Delsarte–Yudin and Cohn–Woo three-point bounds for 13 axes on ℝP² with the Riesz repulsion 1/r⁵

N = 13 undirected axes in ℝ³ act as classical particles. Two at an angle θ have the distance r = sin θ. The energy E sums 1/r⁵ over all 78 pairs, and E₀ is its minimum.

Bounds are rounded outwards (lower ones down, upper ones up). The percentages that pairs and triples leave or close come from the printed bounds, and shares of the slack are rounded so that they add up.

With t = cos²θ, a pair has f(t) = 1/(1 − t)^(5/2). The zonal polynomials of ℝP² are P₁ = (3t − 1)/2, P₂ = (35t² − 30t + 3)/8, P₃ = (231t³ − 315t² + 105t − 5)/16, P₄ = (6435t⁴ − 12012t³ + 6930t² − 1260t + 35)/128, … By the addition theorem, each structure factor S_k = 1 + (2/13) Σ_pairs P_k(t) is a sum of squares. For h = Σ c_k P_k,
E = 84.5 c₀ − 6.5 h(1) + Σ_pairs (f − h) + 6.5 Σ_(k≥1) c_k S_k,
so E₀ ≥ 84.5 c₀ − 6.5 h(1) if h ≤ f and c₁, c₂, … ≥ 0.

Where should h touch f? The uniform moments are ⟨t^j⟩ = 1/3, 1/5, 1/7, 1/9, … If S₁ to S_m vanished, a particle's 12 partners would have Σ t^j = 13⟨t^j⟩ − 1 = 10/3, 8/5, 6/7, 4/9, … up to j = m. Rule m, the Gauss or Radau quadrature for these sums, puts w partners at each root t of a polynomial. As f's derivatives are nonnegative, its Hermite interpolant there is an h ≤ f. Each has c_k ≥ 0, and proves E₀ ≥ 6.5 Σ w f. The last column is the rule's own 1 + Σ w P_(m+1)(t), which no real configuration can make negative. All entries are calculated from the unrounded t and w.
m | polynomial | t (w) | f(t) | lower bound | S_(m+1)
1 | 18t − 5 | 5/18 (12) | 2.256 | 175 | −2.9
2 | t(25t − 12) | 0 (5.06), 12/25 (6.94) | 1.000, 5.129 | 264.3 | −1.3
3 | 245t² − 150t + 9 | 0.067 (6.71), 0.545 (5.29) | 1.191, 7.154 | 297.8 | 1.1
At m = 4, the rule has a root outside (0, 1). Rule 3 has S₅ = 3.8, S₆ = −1.4, S₇ = 0.95, S₈ = 1.0, S₉ = 1.9. Imposing S_k ≥ 0 up to k = 16 gives 301.4.

For an explicit h of degree 3, round the nodes to 0.05, 0.05, 0.55, 0.55 (doubled where h is tangent). Calculated unrounded and shown to 3 decimals, f's divided differences are
order 0: 1.137, 1.137, 7.362, 7.362
order 1: 2.992, 12.449, 40.897
order 2: 18.916, 56.896
order 3: 75.961
h = 1.137 + 2.992(t − 0.05) + 18.916(t − 0.05)² + 75.961(t − 0.05)²(t − 0.55)
= 0.93 + 5.468t − 30.459t² + 75.961t³
= 7.512 + 22.412 P₁ + 16.714 P₂ + 5.261 P₃.
Here f − h = (t − 0.05)²(t − 0.55)² f⁽⁴⁾(ξ)/24 ≥ 0, h(1) = 51.9 and E₀ ≥ 297.

Could real particles follow rule 3? Call its shells A, B. The polynomials ℓ_a = Σ ℓ_ak P_k that are 1 on shell a and 0 on the others are 0.443 − 1.3965 P₁, 0.557 + 1.3965 P₁. Sums of their products would be uniform averages, so a pair in shell c, at t, would carry 13 Σ ℓ_ak ℓ_bk P_k(t)/n_k − ℓ_a(1)δ_bc − ℓ_b(1)δ_ac triangles with the other sides a and b, where n_k = 1, 5 counts harmonics. The table uses the unrounded t and ℓ.
ab on c | Gram determinant (best signs) | count
AA on A | 0.833 | 2.436
AB on A | 0.42 | 3.277
BB on A | 0.126 | 2.011
AA on B | 0.42 | 4.16
AB on B | 0.126 | 2.553
BB on B | 0.17 | 1.735
The counts aren't all integers.

For three distinct particles x, y, z let u = x·y, v = x·z, p = y·z − uv and q = (1 − u²)(1 − v²). The zonal polynomials of the azimuths about x become Q₀ = 1, Q₁ = p, Q₂ = 2p² − q, Q₃ = 4p³ − 3pq, Q₄ = 8p⁴ − 8p²q + q², Q₅ = 16p⁵ − 20p³q + 5pq², … Averaged over triples, for i, j of the parity of k, M_k[i, j] = 11⟨u^i v^j Q_k⟩ + ⟨u^(i+j) (1 − u²)^k⟩ is positive semidefinite, by the same addition theorem, and the Gram determinant requires q ≥ p². A semidefinite program adds this up to total degree D, and interval arithmetic verifies its bound.
D | moments | nearest shells t (w) with w > 0.06, uncertified | lower bound | seconds
12 | 33 | 0.03 (3.4), 0.08 (1.5), 0.17 (2.1), 0.55 (5) | no gain | 0.6
16 | 63 | 0.01 (2.5), 0.1 (4), 0.3 (0.7), 0.54 (3.1), 0.59 (1.7) | 304.57 | 0.9
20 | 107 | …, 0.05 (3.2), 0.17 (2), 0.35 (0.8), 0.56 (3.9), 0.62 (0.6) | 307.78 | 3.9
24 | 168 | …, 0.11 (2.4), 0.27 (1.4), 0.52 (1.4), 0.58 (3.2), 0.65 (0.1) | 308.50 | 37

The best of 1000 numerical descents has, numerically, the point group C2h and 7 kinds of site, with t from 0.0002 to 0.637. Its verified energy gives 308.50 ≤ E₀ ≤ 312.95. Pairs alone leave 3.7% of the upper bound. Triples close 0% of that at D = 12, 27.4% at D = 16, 55.2% at D = 20 and 61.5% at D = 24, leaving 1.4%.

At D = 20 the gain over pairs (uncertified) falls to 39% without M₁, 36% without M₂, 38% without M₃, 59% without M₄ and 73% without M₅. It stays above 95% without any one of q ≥ p² and M₀. These tests don't cover the other constraints. At D = 24, S₁ to S₇ are 0.0035, 0.012, 0.0078, 1.5, 2.4, 0.31, 0.33 in the relaxed optimum and 0.0075, 0.013, 0.0096, 1.5, 2.4, 0.15, 0.51 in the trial. On the trial, the certificate's slack comes from M₁ (21%), penalized triangles (20%), M₅ (14%), M₆ (13%), M₄ (11%), M₂ (9%), M₃ (8%) and smaller terms (4%). No pair's slack can exceed the gap, so interval bounds on it show that a ground state has every r ≥ 0.41.